Ten strictly correlated electrons in a power-law cloud with a power-law core

In continuous three-dimensional space, ten electrons have a density ρ that is the sum of a part ∝ (1 + r²/4)⁻⁴, holding 3, and a part ∝ (1 + r²/16)⁻⁵, holding 7. Pairs at distance d repel with w = 1/d. V is the least mean repulsion of any plan, a joint distribution of the 10 positions with density ρ.

Bounds on V are rounded outwards (lower ones down, upper ones up), and percentages come from the printed numbers unless stated otherwise.

A first bound uses only ∫r²ρ = 3·4 + 7·9.6 = 79.2. As Σ_{i<j} d² = 10Σ|r_i|² − |Σr_i|², the mean d² of the 45 pairs is at most (2/9)·79.2 = 17.6, and since w is falling and convex in d², V is at least 45 times w at that d²: V ≥ 10.7.

Upper bounds. The mean number N(r) within r is 1, 2, … at r = 0.910, 1.24, 1.53, 1.81, 2.12, 2.45, 2.85, 3.39, 4.25. Cut ρ into 2000 thin shells of equal weight, deal them into 200 equally likely configurations, optimize each one's angles and rotate it at random. Placing electrons at N(r) = t, 1 + t, 2 + t, … for 0 < t < 1 gives V ≤ 14.2892, the zigzag t, 2 − t, 2 + t, 4 − t, 4 + t, … gives 14.2418, and annealing the deal gives 14.2323 (7 s).

Lower bounds. Suppose w ≥ g = u(r) + u(r′) + Σ_{l≤L} K_l(r, r′) P_l(cos θ) at all radii and mutual angles θ, where each kernel K_l is positive semidefinite. Summed over all pairs and self-pairs, its term is a sum of squared multipole moments, which average at least those of ρ (zero for l > 0). So V ≥ 9∫ρu + ½∬ρρK₀ − ½Σ∫ρK_l(r, r). A semidefinite program finds g in 18 radial splines, and interval arithmetic checks it everywhere, lowering it slightly where needed. Gaps to the best plan are relative to its repulsion:
L | unknowns | V ≥ | gap | time | g at r = r′ = 2.1
0 | 171 | 10.9406 | 23% | 6 s | 0.238
1 | 342 | 13.7600 | 3.3% | 8 s | 0.334 + 0.135 cos θ
2 | 513 | 14.1378 | 0.66% | 10 s | 0.363 + 0.178 cos θ + 0.054 P₂
3 | 684 | 14.2038 | 0.20% | 9 s | 0.378 + 0.205 cos θ + 0.083 P₂ + 0.021 P₃
4 | 855 | no gain | 0.20% | 15 s | 0.378 + 0.204 cos θ + 0.083 P₂ + 0.021 P₃
Terms of g under 0.0005 in size are left out.

So 14.2038 ≤ V ≤ 14.2323. What follows is uncertified. In the best plan, multipole fluctuations account for 3% of the unrounded gap (l = 2). The rest is any other l, w − g on the plan's pairs, and discretization.

The bound's derivative approximates the Kantorovich potential v = δV/δρ; a trap −v would balance the repulsion. The last three columns are averages over the best plan, for an electron at r and for the count within r:
r | N(r) | ρ | v − v(6.3) | r² × outward force | distance to nearest neighbour | count's variance
0.49 | 0.20 | 0.37 | 3.13 | 0.12 | 1.6 | 0.16
0.74 | 0.60 | 0.30 | 2.98 | 0.39 | 1.6 | 0.24
1.1 | 1.55 | 0.20 | 2.69 | 1.04 | 1.7 | 0.27
1.4 | 2.55 | 0.14 | 2.42 | 1.76 | 1.7 | 0.64
1.7 | 3.60 | 0.096 | 2.15 | 2.55 | 1.8 | 0.30
2 | 4.62 | 0.065 | 1.90 | 3.33 | 2.0 | 0.36
2.3 | 5.56 | 0.044 | 1.66 | 4.05 | 2.1 | 0.48
2.6 | 6.39 | 0.030 | 1.44 | 4.70 | 2.3 | 0.45
3.1 | 7.51 | 0.016 | 1.12 | 5.59 | 2.6 | 0.43
3.7 | 8.44 | 0.0072 | 0.810 | 6.41 | 3.0 | 0.25
4.9 | 9.41 | 0.0016 | 0.353 | 7.45 | 4.0 | 0.35
6.3 | 9.80 | 0.00030 | 0 | 8.04 | 5.2 | 0.16

How closely the rounded series for g follow w at r = r′ = 2.1 (rounded and not yet lowered, they can slightly exceed it):
θ | w | L = 1 | L = 2 | L = 3
15° | 1.824 | 0.464 | 0.584 | 0.668
30° | 0.920 | 0.451 | 0.551 | 0.614
45° | 0.622 | 0.429 | 0.502 | 0.540
60° | 0.476 | 0.402 | 0.445 | 0.461
75° | 0.391 | 0.369 | 0.387 | 0.391
90° | 0.337 | 0.334 | 0.336 | 0.337
105° | 0.300 | 0.299 | 0.295 | 0.299
120° | 0.275 | 0.267 | 0.267 | 0.274
150° | 0.246 | 0.217 | 0.243 | 0.246
180° | 0.238 | 0.199 | 0.239 | 0.235

Each program's dual is a relaxed pair distribution. In any plan 10 + 2⟨Σ_{i<j} P_l(cos θ)⟩ is a mean square, but these distributions need to keep it nonnegative only for l ≤ L:
l | L = 1 | L = 2 | L = 3 | plan
1 | 0.3 | 0.05 | 0.1 | 0.1
2 | −30 | 1.9 | 1.4 | 1.7
3 | 22 | −18 | 2.6 | 2.1
4 | 36 | 41 | 13 | 16
5 | −4 | −2.6 | 22 | 16
6 | −5 | 23 | 6 | 4

Some of the plan's configurations, as radii and angles from the outermost, with their repulsion before rounding:
5.2 at 0°, 4.7 at 101°, 2.8 at 133°, 2.4 at 108°, 2.2 at 98°, 1.8 at 48°, 1.6 at 144°, 1.5 at 63°, 1.4 at 54°, 0.39 at 121°: repulsion 14.2
6.6 at 0°, 3.7 at 95°, 2.6 at 144°, 2.6 at 132°, 2.4 at 64°, 2.0 at 83°, 1.8 at 70°, 1.4 at 25°, 1.1 at 127°, 0.57 at 103°: repulsion 14.1
4.4 at 0°, 3.7 at 85°, 3.3 at 138°, 3.1 at 126°, 2.0 at 60°, 1.9 at 86°, 1.6 at 75°, 1.5 at 136°, 1.0 at 33°, 0.69 at 129°: repulsion 14.3
7.8 at 0°, 3.1 at 84°, 3.0 at 81°, 2.5 at 164°, 2.3 at 125°, 2.1 at 94°, 1.7 at 55°, 1.5 at 22°, 0.84 at 110°, 0.79 at 107°: repulsion 14.0
4.0 at 0°, 3.8 at 146°, 3.3 at 123°, 3.3 at 79°, 2.1 at 65°, 2.1 at 90°, 1.5 at 72°, 1.4 at 134°, 0.89 at 31°, 0.87 at 132°: repulsion 14.4